He⁺ in a hard sphere with a cubic field and a magnetic field

In atomic units and without spin, H = ½(p + A)² − 2/r + 20(x⁴ + y⁴ + z⁴ − 3x²y² − 3y²z² − 3z²x²), with A = 4(−y, x, 0), in the continuum ball r < 1, with ψ = 0 at its wall. Enclose E, the lowest level with L_z ≡ 3 mod 4 and odd parity in z. Levels are counted within that sector.

Bounds are rounded outwards (lower ones and floors down, upper ones up). Gaps come from the printed numbers.

Split off U = 20(x⁴ + y⁴ + z⁴ − 3x²y² − 3y²z² − 3z²x²) + 8(x² + y²), which is at least −40/3 in the ball. The rest, including 4L_z, separates, and local energies bound its first levels:
level | orbital (m) | at least | with U = −40/3
1 | 3d (−1) | 9.31 | −4.03
2 | 5g (−1) | 26.58 | 13.24
3 | 7i (−5) | 32.55 | 19.21
4 | 4d (−1) | 33.25 | 19.91
5 | 5g (3) | 42.58 | 29.24
6 | 7i (−1) | 48.55 | 35.21

Try f = r²(1 − r)Y(2, −1), where Y(ℓ, m) are normalized spherical harmonics with Condon–Shortley signs.
  (x⁴ + y⁴ + z⁴ − 3x²y² − 3y²z² − 3z²x²)Y(2, −1) = r⁴[−(4/21)Y(2, −1) − (5√42/231)Y(4, 3) + (5√6/231)Y(4, −1) + (0.033693)Y(6, 3) + (5√455/429)Y(6, −1) + (5√30030/6006)Y(6, −5)], and ⟨r⁴⟩ = 42/143.
  (x² + y²)Y(2, −1) = r²[(4/7)Y(2, −1) − (2√6/21)Y(4, −1)], and ⟨r²⟩ = 28/55.
With ⟨½p²⟩ = 18 and ⟨1/r⟩ = 3/2, E ≤ 18 − 3 − 4 − 160/143 + 128/55 ≤ 12.21, and the variance is 143.4. Temple's bound E ≥ ⟨H⟩ − variance/(ρ − ⟨H⟩) needs a floor ρ under level 2 but above ⟨H⟩, and 13.24 is one.

To raise it, replace U by sU − (40/3)(1 − s), so that every level rises with s. A floor ρ for one level then stays valid at larger s. There, each negative root of (H − ρ)v = μ(H − ρ)²v in a basis gives a floor ρ + 1/μ for one of the levels below (Lehmann). With 168 polynomials, and each s chosen beforehand from their Ritz values:
s | floor used | new floors, from level 1 | seconds, given the matrices
0.35 | 35.21 for level 6 | 1.02, 18.81, 24.64, 25.12, 34.57 | 0.009
0.9 | 34.57 for level 5 | 8.92, 27.42, 32.35, 33.96 | 0.01
0.95 | 33.96 for level 4 | 9.63, 28.19, 33.05 | 0.01
1 | 33.05 for level 3 | 10.34, 28.97 | 0.01
With ρ = 28.97 as the floor for level 2, the single function f gives E ≥ 12.208 − 143.4/16.76 ≥ 3.6. Three orthogonal functions, each normalized, do better:
function | row of H | row of H² | coefficient
r²(1 − r)Y(2, −1) | 12.2084, 7.3855, 1.7476 | 292.430, 771.994, 158.144 | 100
r²(1 − r)(r − 7/10)Y(2, −1) | 7.3855, 41.4984, 1.6864 | 771.994, 3441.125, 267.051 | −23
r⁶(1 − r)Y(6, −1) | 1.7476, 1.6864, 65.5960 | 158.144, 267.051, 7479.165 | −1
That mixture has ⟨H⟩ ≈ 109857.004/10530 ≈ 10.4328, ⟨H²⟩ ≈ 1181617.436/10530 ≈ 112.214 and variance 3.37, so 10.25 ≤ E ≤ 10.44.

Lehmann's lower bound is Temple's for the best mixture. Here it and Ritz's upper bound use polynomials in r, x, y and z that vanish at the wall, and Δ ≈ 18.6 is the distance to level 2.
degree | functions | Lehmann from 13.24 | Lehmann from 28.97 | Ritz | gap/Δ | seconds, given the matrices
3 | 1 | −127 | 3.6 | 12.3 | 0.47 | 0.004
4 | 2 | 8.9 | 10.23 | 10.46 | 0.012 | 0.004
5 | 5 | 9.1 | 10.24 | 10.43 | 0.010 | 0.004
6 | 8 | 9.58 | 10.28 | 10.42 | 0.0075 | 0.004
7 | 14 | 9.84 | 10.308 | 10.368 | 0.0032 | 0.003
9 | 30 | 10.3409 | 10.3488 | 10.3500 | 6.5e-5 | 0.005
11 | 55 | 10.3476 | 10.34955 | 10.34980 | 1.3e-5 | 0.008
13 | 91 | 10.349741 | 10.3497598 | 10.3497631 | 1.8e-7 | 0.01

The best function has ⟨x⁴ + y⁴ + z⁴ − 3x²y² − 3y²z² − 3z²x²⟩ ≈ −0.0472 (f has −0.0559) and ⟨x² + y²⟩ ≈ 0.237 (f has 0.291), and its largest weights are 0.9970 on Y(2, −1), 9.5e-4 on Y(6, −1), 8.3e-4 on Y(4, −1), 8.2e-4 on Y(6, −5) and 3.9e-4 on Y(4, 3) (uncertified).

Scaling the applied fields:
factor | steps in s | level 2's floor before | after | lower | upper
0.1 | 0 | 28.84 | 28.84 | 12.8471 | 12.8472
0.3 | 1 | 25.38 | 29.70 | 12.0332 | 12.0333
0.7 | 2 | 18.44 | 28.54 | 10.8534 | 10.8535
1 | 4 | 13.24 | 28.97 | 10.3497 | 10.3498
1.3 | 3 | 8.04 | 28.93 | 10.1515 | 10.1516